Density-matrix bounds for H₂NAlH as the Al–N bond stretches, (5e, 5o)

The model geometry is planar Cs, with these bond lengths in Å: Al–N 1.78; N–H1 1.01; N–H2 1.01; Al–H3 1.61. Angles: H1–N–Al 125°, H2–N–Al 124°, H3–Al–N 116°. Dihedral: H1–N–Al–H3 180°. From there Al–N is set to r = 1.5, 1.78, 2.1, 2.6 and 3 Å, the pieces moving rigidly. At each point H is the Coulomb Hamiltonian of 5 electrons in the 5 natural orbitals of a ²A′ CASSCF/def2-SVP solution, with 9 inner orbitals (8 a′, 1 a″) kept full. This finite model is defined by its integrals in double precision, and its lower bounds say nothing about the continuum.

Orbitals at 1.78 Å (Cs labels; main atomic weights; outer means beyond the valence shells):
1 (a′): σ(Al–N); N 2p 53%, N 2s 22%
2 (a″): N 2pπ
3 (a′): on Al; Al 3p 55%, Al 3s 36%
4 (a″): partly outer N p
5 (a′): σ*(Al–N); Al 3p 38%, Al 3s 15%, non-valence 26%

E(r) is H's lowest doublet eigenvalue, in millihartree (mEh) from −297.985 hartree. The correlation energy will mean its depth below Φ, the high-spin determinant of these orbitals with most weight in that state. How do the lower bounds hold up along this path, and what do they prove about its shape?

Energy bounds are rounded outwards (lower ones down, upper ones up). The gaps and percentages that follow come from the printed numbers.

⟨H⟩ is linear in the one- and two-electron density matrices (the moments), so its minimum under conditions that every state obeys is a lower bound, here certified in interval arithmetic. The minimizing moments are called the optimum. With annihilators a, occupations n = a†a and their total N, ⟨B†B⟩ ≥ 0 for any linear combination B of monomials aa (D), a†a† (Q) or a†a (G). For aaa (T1) or a†aa (T2), the three-electron terms cancel in ⟨B†B + BB†⟩ ≥ 0. With S_z = S = 1/2, the sum rules are ⟨X(N↑ − 3)⟩ = ⟨X(N↓ − 2)⟩ = ⟨XS₊⟩ = 0 for X = 1 or a†a.

Full CI gives the trial state Ψ (²A′), which is numerically exact, so the gaps below are the lower bounds' own slack.
r | natural occupations | weight of Φ | correlation energy | E ≤
1.5 Å | 1.99 1.98 1.00 0.02 0.01 | 0.98 | 37.6 | 18.680
1.78 Å | 1.98 1.97 1.00 0.02 0.02 | 0.98 | 43.1 | −43.393
2.1 Å | 1.97 1.97 1.00 0.03 0.03 | 0.97 | 49.5 | −16.319
2.6 Å | 1.97 1.95 1.00 0.05 0.03 | 0.96 | 57.7 | 61.490
3 Å | 1.97 1.92 1.01 0.08 0.03 | 0.94 | 63.9 | 114.330

Lower bounds, with each gap as a share of the correlation energy:
r | DQ | DQG | DQG+T1 | DQG+T1+T2
1.5 Å | −62.2 (215%) | 18.086 (1.6%) | 18.441 (0.64%) | 18.649 (0.082%)
1.78 Å | −138.4 (220%) | −44.199 (1.9%) | −43.737 (0.80%) | −43.459 (0.15%)
2.1 Å | −129.4 (228%) | −17.411 (2.2%) | −16.843 (1.1%) | −16.452 (0.27%)
2.6 Å | −79.0 (243%) | 59.793 (2.9%) | 60.650 (1.5%) | 61.339 (0.26%)
3 Å | −38.8 (240%) | 111.42 (4.6%) | 113.383 (1.5%) | 114.228 (0.16%)
mean seconds | 0.09 | 0.2 | 0.3 | 1.4

Next is the DQG optimum, uncertified. An eigenvalue is the least value of a condition's mean square over B with coefficients of norm 1 (– if above −10⁻⁵).
r | DQG gap | largest difference from Ψ's occupations | T1 eigenvalue | T2 eigenvalue | gap closed by T1
1.5 Å | 0.594 | 0.0007 | −0.0012 | −0.0020 | 60%
1.78 Å | 0.806 | 0.0011 | −0.00099 | −0.0017 | 57%
2.1 Å | 1.092 | 0.0017 | −0.0011 | −0.0018 | 52%
2.6 Å | 1.697 | 0.0038 | −0.0020 | −0.0031 | 51%
3 Å | 2.91 | 0.076 | −0.0042 | −0.0060 | 67%

At 1.78 Å, Ψ has the leading weights |22100⟩ 0.977, |11111⟩ 0.0083, |20120⟩ 0.0074 (digits are occupations of that point's natural orbitals, in order). The DQG optimum violates T1, for example on orbitals 1 [σ(Al–N)], 2 [N 2pπ], 4 [partly outer N p] and 5 [σ*(Al–N)]. Take B₁ = a₅↑a₂↓a₁↓ and B₂ = a₄↓a₂↓a₂↑ (braces are anticommutators).
rounded mean of | Ψ | DQG
{B₁†, B₁} = n₁↓n₂↓n₅↑ + (1−n₁↓)(1−n₂↓)(1−n₅↑) = 1 − n₁↓ − n₂↓ − n₅↑ + n₁↓n₂↓ + n₁↓n₅↑ + n₂↓n₅↑ | 0.0025 | 0.0025
{B₂†, B₂} = n₂↑n₂↓n₄↓ + (1−n₂↑)(1−n₂↓)(1−n₄↓) | 0.0004 | −0.0001
{B₁†, B₂} = [n₂↓ + (1−n₂↓)]a†₁↓a†₅↑a₄↓a₂↑ = a†₁↓a†₅↑a₄↓a₂↑ | −0.0010 | −0.0016
The last column's −0.0001 for B₂ is already impossible, and the cross term makes it worse. For B = B₁ + 2B₂, ⟨B†B + BB†⟩ = 0.0025 − 4×0.0001 − 4×0.0016 = −0.0043, against 0.0001 in Ψ. Alone, this 2×2 block gives E ≥ −44.170, closing 3.6% of the gap.

That optimum also violates T2, for example on orbitals 1 [σ(Al–N)], 2 [N 2pπ], 4 [partly outer N p] and 5 [σ*(Al–N)]. Take B₁ = a†₄↓a₅↑a₄↑ and B₂ = a†₁↓a₄↑a₂↑.
rounded mean of | Ψ | DQG
{B₁†, B₁} = n₄↑(1−n₄↓)n₅↑ + (1−n₄↑)n₄↓(1−n₅↑) = n₄↓ − n₄↑n₄↓ + n₄↑n₅↑ − n₄↓n₅↑ | 0.0025 | 0.0026
{B₂†, B₂} = (1−n₁↓)n₂↑n₄↑ + n₁↓(1−n₂↑)(1−n₄↑) | 0.0004 | 0.0000
{B₁†, B₂} = −[n₄↑ + (1−n₄↑)]a†₁↓a†₅↑a₄↓a₂↑ = −a†₁↓a†₅↑a₄↓a₂↑ | 0.0010 | 0.0016
In the last column B₂ has a mean square of about zero, which by Cauchy–Schwarz leaves no room for such a cross term. For B = B₁ − 2B₂, ⟨B†B + BB†⟩ = 0.0026 + 4×0.0000 − 4×0.0016 = −0.0038, against 0.0001 in Ψ. Alone, this 2×2 block gives E ≥ −44.170, closing 3.6% of the gap.

At 3 Å, where the DQG gap is largest in mEh, Ψ has the leading weights |22100⟩ 0.938, |20120⟩ 0.019, |21110⟩ 0.012. The DQG optimum violates T1, for example on orbitals 1 [N 2pπ], 2 [σ(Al–N)] and 5 [partly outer N p]. Take B₁ = a₅↑a₂↑a₁↓ and B₂ = a₅↑a₂↓a₁↑.
rounded mean of | Ψ | DQG
{B₁†, B₁} = n₁↓n₂↑n₅↑ + (1−n₁↓)(1−n₂↑)(1−n₅↑) = 1 − n₁↓ − n₂↑ − n₅↑ + n₁↓n₂↑ + n₁↓n₅↑ + n₂↑n₅↑ | 0.0080 | 0.0089
{B₂†, B₂} = n₁↑n₂↓n₅↑ + (1−n₁↑)(1−n₂↓)(1−n₅↑) | 0.0012 | −0.0005
{B₁†, B₂} = [n₅↑ + (1−n₅↑)]a†₁↓a†₂↑a₂↓a₁↑ = a†₁↓a†₂↑a₂↓a₁↑ | −0.0029 | −0.0042
The last column's −0.0005 for B₂ is already impossible, and the cross term makes it worse. For B = B₁ + 2B₂, ⟨B†B + BB†⟩ = 0.0089 − 4×0.0005 − 4×0.0042 = −0.0099, against 0.0012 in Ψ. Alone, this 2×2 block gives E ≥ 111.49, closing 2.4% of the gap.

That optimum also violates T2, for example on orbitals 1 [N 2pπ], 4 [σ*(Al–N)] and 5 [partly outer N p]. For B = a†₄↓a₅↑a₁↑, {B†, B} = n₁↑(1−n₄↓)n₅↑ + (1−n₁↑)n₄↓(1−n₅↑) = n₄↓ − n₁↑n₄↓ + n₁↑n₅↑ − n₄↓n₅↑ has the mean 0.0008 in Ψ, but −0.0015 in that optimum. Alone, this inequality gives E ≥ 111.47, closing 1.7% of the gap.

One point's lower bound and another's upper bound enclose E(3 Å) − E(1.78 Å), which the trial energies put at 157.723.
conditions | at least | at most | width over that
DQG | 111.42 − (−43.393) = 154.813 | 114.330 − (−44.199) = 158.529 | 2.4%
DQG+T1 | 113.383 − (−43.393) = 156.776 | 114.330 − (−43.737) = 158.067 | 0.82%
DQG+T1+T2 | 114.228 − (−43.393) = 157.621 | 114.330 − (−43.459) = 157.789 | 0.11%
DQG proves that 1.78 Å is the lowest of these points in this orbital space, whereas DQ cannot rule out 1.5 Å, 2.1 Å or 2.6 Å.